Proving Temple's hypothesis for ¹A₁, ³A₁ and ³B₂ in LiH₃⁴⁺ (60° rhombus, R = 1.5 bohr)

Two electrons move in the continuum around fixed nuclei: Li, H(1), H(2) and H(3) go round a rhombus of side R, whose angle at Li is 60°, where R = 1.5. In atomic units Ĥ = h₁ + h₂ + 1/r₁₂, with h = −∇²/2 − 3/r_Li − 1/r_H(1) − 1/r_H(2) − 1/r_H(3). Energies omit the nuclear repulsion, 3·1/1.5 + 2·3/1.5 + 3/2.598 ≈ 7.155. The point group is C2v, with Li at (0, 0, 0.87), H(1) at (0, 0.75, −0.43), H(2) at (0, 0, −1.73) and H(3) at (0, −0.75, −0.43). In each of the sectors ¹A₁ (totally symmetric), ³A₁ and ³B₂ (transforming like y), the levels are E₀ ≤ E₁ ≤ …, with each multiplet counted once. How much repulsion must a bound on E₁ keep for Temple's inequality to bound E₀?

Bounds are rounded outwards (lower ones and ρ down, upper ones up). Gaps and widths come from the printed numbers, and the gaps are rounded up.

For a normalized ψ of K symmetrized correlated Gaussians, λ = ⟨Ĥ⟩ is an upper bound and r = (Ĥ − λ)ψ is the residual. If λ < ρ ≤ E₁, then (Ĥ − E₀)(Ĥ − ρ) ≥ 0, which gives Temple's E₀ ≥ λ − ‖r‖²/(ρ − λ). Even with half its kinetic energy, h is certified to stay above −11.9. So with T the electrons' kinetic energy and any s > 0, Ĥ + c ≥ (T + s)/2 for c = 23.8 + s/2. Dividing the product by Ĥ + c discounts the residual's short wavelengths, and gives the weighted bound E₀ ≥ λ − μ(ρ + c)/(ρ − λ) for a certified μ ≥ 2⟨r|(T + s)⁻¹|r⟩. Both norms are rounded up far enough to cover the rounding of λ.

The states of h below −0.95 are counted by the eigenvalues above 1 of its Birman–Schwinger kernel. Expanding that in 2024 Sturmians, with a bound on the rest, shows that eigenvalue number 28 is at most 0.977, so there are only 27: 12×a₁ + 6×b₂ + 6×b₁ + 3×a₂. Gaussian orbitals |i⟩ approximate those, and 2×b₂ + 2×b₁ + 3×a₁ more, marked °, allow for correlation. Bounds on their residuals prove h ≥ Σ eᵢ|i⟩⟨i| − 0.95(1 − P), where P projects on all 34. These are the main ones used below, with their radius about the centre of charge, their mean inverse distance from each kind of centre (which shows where they sit) and their e:

orbital | √⟨r²⟩ | ⟨1/r_Li⟩ | ⟨1/r_H(1)⟩ | ⟨1/r_H(2)⟩ | e
1a₁ | 0.998 | 2.96 | 0.69 | 0.40 | −6.249
2a₁ | 1.20 | 0.83 | 1.10 | 0.78 | −3.728
1b₂ | 1.42 | 0.77 | 0.95 | 0.50 | −2.985
3a₁ | 1.9 | 0.62 | 0.68 | 1.17 | −2.445
4a₁ | 2.1 | 0.84 | 0.47 | 0.34 | −2.266
2b₂ | 1.9 | 0.68 | 0.67 | 0.50 | −2.019
5a₁ | 2.6 | 0.50 | 0.51 | 0.43 | −1.710
3b₂ | 3.0 | 0.42 | 0.48 | 0.36 | −1.512
7a₁ | 2.7 | 0.52 | 0.49 | 0.59 | −1.331
8a₁ | 3.7 | 0.37 | 0.35 | 0.39 | −1.244
4b₂ | 3.0 | 0.41 | 0.41 | 0.44 | −1.208
5b₂ | 3.8 | 0.37 | 0.36 | 0.30 | −1.109
13a₁° | 2.1 | 1.41 | 0.84 | 0.59 | −0.517
8b₂° | 2.3 | 1.18 | 0.79 | 0.42 | −0.339
15a₁° | 2.2 | 2.60 | 0.54 | 0.34 | −0.238

Without repulsion a configuration has its bare energy, the sum of its e. A state with an electron outside P is only known to lie above −6.249 − 0.95 = −7.199, a ceiling on every bound from these orbitals. Bazley's projection restores part of the repulsion: by Cauchy–Schwarz, 1/r₁₂ is at least the operator that is (Q r₁₂ Q)⁻¹ on a set Q of configurations and 0 elsewhere, so that replacement lowers every level. A bound is set either by an eigenvalue of the matrix inside Q or by something left outside. Q starts from the lowest two configurations. Each later step adds the lowest one outside if that holds the bound down, and otherwise the one that gains most at that step. The first few give a certificate: with their bare energies D on a diagonal and a rounded matrix M ≥ Q r₁₂ Q, completing squares in D + M⁻¹ − x leaves as many negative ones as there are eigenvalues below x. That is done with the exact M⁻¹ and shown rounded, without terms under 0.0005, and rounding M and x can leave it a little below the table's row for the same configurations. The conclusions use each table's last row, and not these short certificates. Each table also shows how far below λ the two bounds on E₀ fall with that ρ, rounded up.

¹A₁ has 15·16/2 (a₁⊗a₁) + 8·9/2 (b₂⊗b₂) + 8·9/2 (b₁⊗b₁) + 3·4/2 (a₂⊗a₂) = 198 configurations. With K = 256 (110 s), λ = −10.8142917, ‖r‖² = 0.298, s = 5, c = 26.3 and μ = 1.18×10⁻⁶.

added to Q | its bare energy | ρ set by | ρ | ρ − λ | Temple gap | weighted gap
nothing |  | 1a₁ 2a₁ | −9.977 | 0.8372917 | 0.356 | 0.0000231
(1a₁)² | −6.249 − 6.249 = −12.498 | 1a₁ 2a₁ | −9.977 | 0.8372917 | 0.356 | 0.0000231
1a₁ 2a₁ | −6.249 − 3.728 = −9.977 | Q's matrix | −9.324 | 1.4902917 | 0.200 | 0.0000135
1a₁ 3a₁ | −6.249 − 2.445 = −8.694 | Q's matrix | −9.295 | 1.5192917 | 0.197 | 0.0000133
1a₁ 7a₁ | −6.249 − 1.331 = −7.580 | Q's matrix | −9.289 | 1.5252917 | 0.196 | 0.0000132
1a₁ 13a₁° | −6.249 − 0.517 = −6.766 | Q's matrix | −9.278 | 1.5362917 | 0.194 | 0.0000131
1a₁ 15a₁° | −6.249 − 0.238 = −6.487 | Q's matrix | −9.274 | 1.5402917 | 0.194 | 0.0000131
all 198 |  | Q's matrix | −9.239 | 1.5752917 | 0.190 | 0.0000128

Dropping the repulsion already gives ρ > λ. For the first three, with x = −9.296:

rows of M | rows of M⁻¹, to four decimals | diagonal of D + M⁻¹ − x
0.744  −0.178  −0.038 | 1.3884  0.1724  0.0601 | −1.8136
−0.178  1.604  −0.489 | 0.1724  0.6885  0.1506 | 0.0075
−0.038  −0.489  2.279 | 0.0601  0.1506  0.4721 | 1.0741

The quadratic form is about −1.814(v₁ − 0.095v₂ − 0.033v₃)² + 1.076(v₃ + 0.145v₂)² + 0.0012v₂². Outside Q nothing is below 1a₁ 4a₁ at −8.515, so E₁ ≥ −9.296, against the table's −9.295.

³A₁ has 15·14/2 (a₁⊗a₁) + 8·7/2 (b₂⊗b₂) + 8·7/2 (b₁⊗b₁) + 3·2/2 (a₂⊗a₂) = 164 configurations. With K = 256 (110 s), λ = −9.3292979, ‖r‖² = 0.281, s = 5, c = 26.3 and μ = 4.57×10⁻⁶.

added to Q | its bare energy | ρ set by | ρ | ρ − λ | Temple gap | weighted gap
nothing |  | 1a₁ 3a₁ | −8.694 | 0.6352979 | 0.443 | 0.0001267
1a₁ 2a₁ | −6.249 − 3.728 = −9.977 | 1a₁ 3a₁ | −8.694 | 0.6352979 | 0.443 | 0.0001267
1a₁ 3a₁ | −6.249 − 2.445 = −8.694 | 1a₁ 4a₁ | −8.515 | 0.8142979 | 0.346 | 0.0000999
1a₁ 4a₁ | −6.249 − 2.266 = −8.515 | Q's matrix | −8.235 | 1.0942979 | 0.257 | 0.0000755
1a₁ 7a₁ | −6.249 − 1.331 = −7.580 | Q's matrix | −8.221 | 1.1082979 | 0.254 | 0.0000746
1a₁ 13a₁° | −6.249 − 0.517 = −6.766 | Q's matrix | −8.213 | 1.1162979 | 0.252 | 0.0000741
1a₁ 8a₁ | −6.249 − 1.244 = −7.493 | Q's matrix | −8.209 | 1.1202979 | 0.251 | 0.0000738
all 164 |  | Q's matrix | −8.189 | 1.1402979 | 0.247 | 0.0000726

Dropping the repulsion already gives ρ > λ. For the first three, with x = −8.235:

rows of M | rows of M⁻¹, to four decimals | diagonal of D + M⁻¹ − x
1.708  −0.424  −0.026 | 0.6137  0.1126  0.0157 | −1.1283
−0.424  2.325  −0.109 | 0.1126  0.4520  0.0289 | −0.0070
−0.026  −0.109  1.804 | 0.0157  0.0289  0.5563 | 0.2763

The quadratic form is about −1.128(v₁ − 0.100v₂ − 0.014v₃)² + 0.277(v₃ + 0.110v₂)² + 0.0009v₂². Outside Q nothing is below 1a₁ 5a₁ at −7.959, so E₁ ≥ −8.235.

³B₂ has 15·8 (a₁⊗b₂) + 8·3 (b₁⊗a₂) = 144 configurations. With K = 256 (110 s), λ = −8.560841, ‖r‖² = 0.298, s = 5, c = 26.3 and μ = 7.00×10⁻⁶.

added to Q | its bare energy | ρ set by | ρ | ρ − λ | Temple gap | weighted gap
nothing |  | 1a₁ 2b₂ | −8.268 | 0.292841 | 1.02 | 0.000432
1a₁ 1b₂ | −6.249 − 2.985 = −9.234 | 1a₁ 2b₂ | −8.268 | 0.292841 | 1.02 | 0.000432
1a₁ 2b₂ | −6.249 − 2.019 = −8.268 | 1a₁ 3b₂ | −7.761 | 0.799841 | 0.373 | 0.000163
1a₁ 3b₂ | −6.249 − 1.512 = −7.761 | Q's matrix | −7.741 | 0.819841 | 0.364 | 0.000159
1a₁ 4b₂ | −6.249 − 1.208 = −7.457 | Q's matrix | −7.732 | 0.828841 | 0.360 | 0.000157
1a₁ 8b₂° | −6.249 − 0.339 = −6.588 | Q's matrix | −7.722 | 0.838841 | 0.356 | 0.000156
1a₁ 5b₂ | −6.249 − 1.109 = −7.358 | Q's matrix | −7.712 | 0.848841 | 0.352 | 0.000154
all 144 |  | Q's matrix | −7.698 | 0.862841 | 0.346 | 0.000151

Dropping the repulsion already gives ρ > λ. For the first three, with x = −7.742:

rows of M | rows of M⁻¹, to four decimals | diagonal of D + M⁻¹ − x
1.646  −0.273  −0.338 | 0.6349  0.0815  0.0672 | −0.8571
−0.273  1.973  0.186 | 0.0815  0.5203  −0.0233 | −0.0057
−0.338  0.186  2.966 | 0.0672  −0.0233  0.3463 | 0.3273

The quadratic form is about −0.857(v₁ − 0.095v₂ − 0.078v₃)² + 0.333(v₃ − 0.051v₂)² + 0.0012v₂². Outside Q nothing is below 1a₁ 4b₂ at −7.457, so E₁ ≥ −7.742, against the table's −7.741.

Below, E₀ is enclosed by λ and the smallest gap. Separate Ritz calculations bound E₁ from above. The width of E₀'s enclosure is given relative to the ionization energy (the ion's ground energy, from a separate trial function, less this level's upper bound: −6.246 + 10.814 = 4.568 for ¹A₁, −6.246 + 9.329 = 3.083 for ³A₁, −6.246 + 8.560 = 2.314 for ³B₂).

sector | leading configurations of E₀ → E₁ (uncertified) | E₀ | width | E₁ | E₁ − E₀
¹A₁ | (1a₁)² (95%) → 1a₁ 2a₁ (91%) | [−10.8143045, −10.8142917] | 0.00028% | [−9.239, −9.185] | [1.575, 1.630]
³A₁ | 1a₁ 2a₁ (98%) → 1a₁ 3a₁ (94%) | [−9.3293705, −9.3292979] | 0.0024% | [−8.189, −8.168] | [1.140, 1.162]
³B₂ | 1a₁ 1b₂ (97%) → 1a₁ 2b₂ (92%) | [−8.560992, −8.560841] | 0.0065% | [−7.698, −7.675] | [0.862, 0.886]

The second Ritz value of ψ's Gaussians, −7.673 in ³B₂, is above E₁ and would be a false ρ. The lowest triplet is ³A₁, as the same methods give ³B₂ ≥ −8.560992, ³B₁ ≥ −8.238 and ³A₂ ≥ −7.451.